A one-dimensional mixture of two Bose gases and two Fermi gases with contact repulsion

Spinless particles fill an infinite line, with ħ = 1, total density 1 and pair potentials λc δ(x − x′). We bound the ground-state energy per particle, E, at λ = 0.05, 0.2, 1 and 2.

Species | Density | Mass | c with A | c with B | c with C | c with D
A (boson) | 0.1 | 1 | 5 | 2 | 0 | 1
B (boson) | 0.2 | 1 | 2 | 3 | 5 | 1
C (fermion) | 0.3 | 2 | 0 | 5 | – | 2
D (fermion) | 0.4 | 1 | 1 | 1 | 2 | –

Bounds on E and e(γ) are rounded outwards (lower ones down, upper ones up). Gaps come from the printed numbers.

A Lieb–Liniger gas of density n, inverse mass μ and coupling g has the energy density μn³e(γ)/2, with γ = g/(μn). Here e rises from γ at weak coupling to π²/3, and is enclosed from its integral equation, at the unrounded γ. The lowest state of any symmetry is bosonic, so this is a lower bound for any set of species that share μ and g. Split H into such pieces, where the μ's of those that hold a species add to at most its 1/mass, and the g's of those that hold a pair to at most its λc. The pieces' energies add to a lower bound. Like fermions never meet, so their coupling counts as ∞.

λ | Piece | n | μ | g | γ | e(γ) ≥ | Energy
0.05 | BCD | 0.9 | 0.024 | 0.05 | 2.31 | 1.154 | 0.01010
0.05 | AB | 0.3 | 0.84 | 0.1 | 0.397 | 0.3008 | 0.00341
0.05 | AD | 0.5 | 0.0089 | 0.05 | 11.2 | 2.391 | 0.00133
0.05 | CD | 0.7 | 0.015 | 0.05 | 4.76 | 1.728 | 0.00445
0.05 | A | 0.1 | 0.1511 | 0.1 | 6.62 | 1.997 | 0.00015
0.05 | C | 0.3 | 0.461 | ∞ | ∞ | 3.289 | 0.02047
0.05 | D | 0.4 | 0.9521 | ∞ | ∞ | 3.289 | 0.10021
So E ≥ 0.1401. Unused coupling: BC 0.2.
0.2 | BCD | 0.9 | 0.096 | 0.2 | 2.31 | 1.154 | 0.0404
0.2 | AB | 0.3 | 0.17 | 0.025 | 0.490 | 0.3599 | 0.0008
0.2 | AD | 0.5 | 0.036 | 0.2 | 11.1 | 2.383 | 0.0054
0.2 | BC | 0.5 | 0.2 | 0.375 | 3.75 | 1.531 | 0.0191
0.2 | CD | 0.7 | 0.062 | 0.2 | 4.61 | 1.701 | 0.0181
0.2 | A | 0.1 | 0.794 | 0.775 | 9.76 | 2.293 | 0.0009
0.2 | C | 0.3 | 0.142 | ∞ | ∞ | 3.289 | 0.0063
0.2 | D | 0.4 | 0.806 | ∞ | ∞ | 3.289 | 0.0848
So E ≥ 0.175. Unused coupling: AB 0.375, BC 0.425.
1 | BCD | 0.9 | 0.32 | 1 | 3.47 | 1.468 | 0.1712
1 | AB | 0.3 | 0.68 | 2 | 9.80 | 2.296 | 0.0211
1 | AD | 0.5 | 0.18 | 1 | 11.1 | 2.383 | 0.0268
1 | CD | 0.7 | 0.18 | 1 | 7.94 | 2.140 | 0.0661
1 | A | 0.1 | 0.14 | 2 | 143 | 3.199 | 0.0002
1 | D | 0.4 | 0.32 | ∞ | ∞ | 3.289 | 0.0337
So E ≥ 0.319. Unused coupling: BC 4.
2 | BCD | 0.9 | 0.36 | 2 | 6.17 | 1.941 | 0.2547
2 | AB | 0.3 | 0.637 | 4 | 20.9 | 2.745 | 0.0236
2 | AD | 0.5 | 0.355 | 2 | 11.3 | 2.393 | 0.0531
2 | CD | 0.7 | 0.137 | 2 | 20.9 | 2.743 | 0.0644
2 | A | 0.1 | 0.008 | 4 | 5000 | 3.287 | 0.00001
2 | C | 0.3 | 0.003 | ∞ | ∞ | 3.289 | 0.0001
2 | D | 0.4 | 0.148 | ∞ | ∞ | 3.289 | 0.0156
So E ≥ 0.411. Unused coupling: BC 8.

From above, a group of species shares one Lieb–Liniger wavefunction, with μ averaged over its particles and g over its pairs. Groups that overlap are independent, and add the mean field λc n n′ for each two of their species. Separate domains divide the line; n is then the density inside one, and its energy is weighted by its share.

λ | Group | Domain (share) | n | μ | g | γ | e(γ) ≤ | Energy
0.05 | AB | 1 (1) | 0.3 | 1 | 5/36 | 0.463 | 0.3431 | 0.00463
0.05 | C | 1 (1) | 0.3 | 0.5 | ∞ | ∞ | 3.290 | 0.02221
0.05 | D | 1 (1) | 0.4 | 1 | ∞ | ∞ | 3.290 | 0.10528
Mean field adds 0.03300, so E ≤ 0.1652.
0.2 | AB | 1 (1) | 0.3 | 1 | 5/9 | 1.85 | 0.9978 | 0.0135
0.2 | C | 1 (1) | 0.3 | 0.5 | ∞ | ∞ | 3.290 | 0.0222
0.2 | D | 1 (1) | 0.4 | 1 | ∞ | ∞ | 3.290 | 0.1053
Mean field adds 0.1320, so E ≤ 0.273.
1 | A | 1 (0.36) | 5/18 | 1 | 5 | 18.0 | 2.672 | 0.0103
1 | C | 1 (0.36) | 5/6 | 0.5 | ∞ | ∞ | 3.290 | 0.1714
1 | B | 2 (0.64) | 5/16 | 1 | 3 | 9.60 | 2.282 | 0.0223
1 | D | 2 (0.64) | 0.625 | 1 | ∞ | ∞ | 3.290 | 0.2570
Mean field adds 0.1250, so E ≤ 0.586.
2 | A | 1 (0.34) | 5/17 | 1 | 10 | 34.0 | 2.936 | 0.0127
2 | C | 1 (0.34) | 15/17 | 0.5 | ∞ | ∞ | 3.290 | 0.1921
2 | B | 2 (0.66) | 10/33 | 1 | 6 | 19.8 | 2.720 | 0.0250
2 | D | 2 (0.66) | 20/33 | 1 | ∞ | ∞ | 3.290 | 0.2417
Mean field adds 0.2424, so E ≤ 0.714.

Method | λ = 0.05 | λ = 0.2 | λ = 1 | λ = 2
E ≥, pieces of one species (0.03 s per λ) | 0.1301 | 0.134 | 0.139 | 0.140
E ≥, pieces of up to two species (0.08 s) | 0.1372 | 0.164 | 0.273 | 0.343
E ≥, pieces of up to three species (0.1 s) | 0.1401 | 0.175 | 0.319 | 0.411
E ≥, pieces of up to four species (0.1 s) | 0.1401 | 0.175 | 0.319 | 0.411
E ≤, all independent | 0.1652 | 0.275 | 0.840 | 1.541
E ≤, one group | 1.3982 | 1.399 | 1.399 | 1.399
E ≤, all apart | 0.5973 | 0.758 | 1.046 | 1.165
E ≤, best grouping | 0.1652 | 0.273 | 0.586 | 0.714
best gap/upper bound | 15% | 36% | 46% | 42%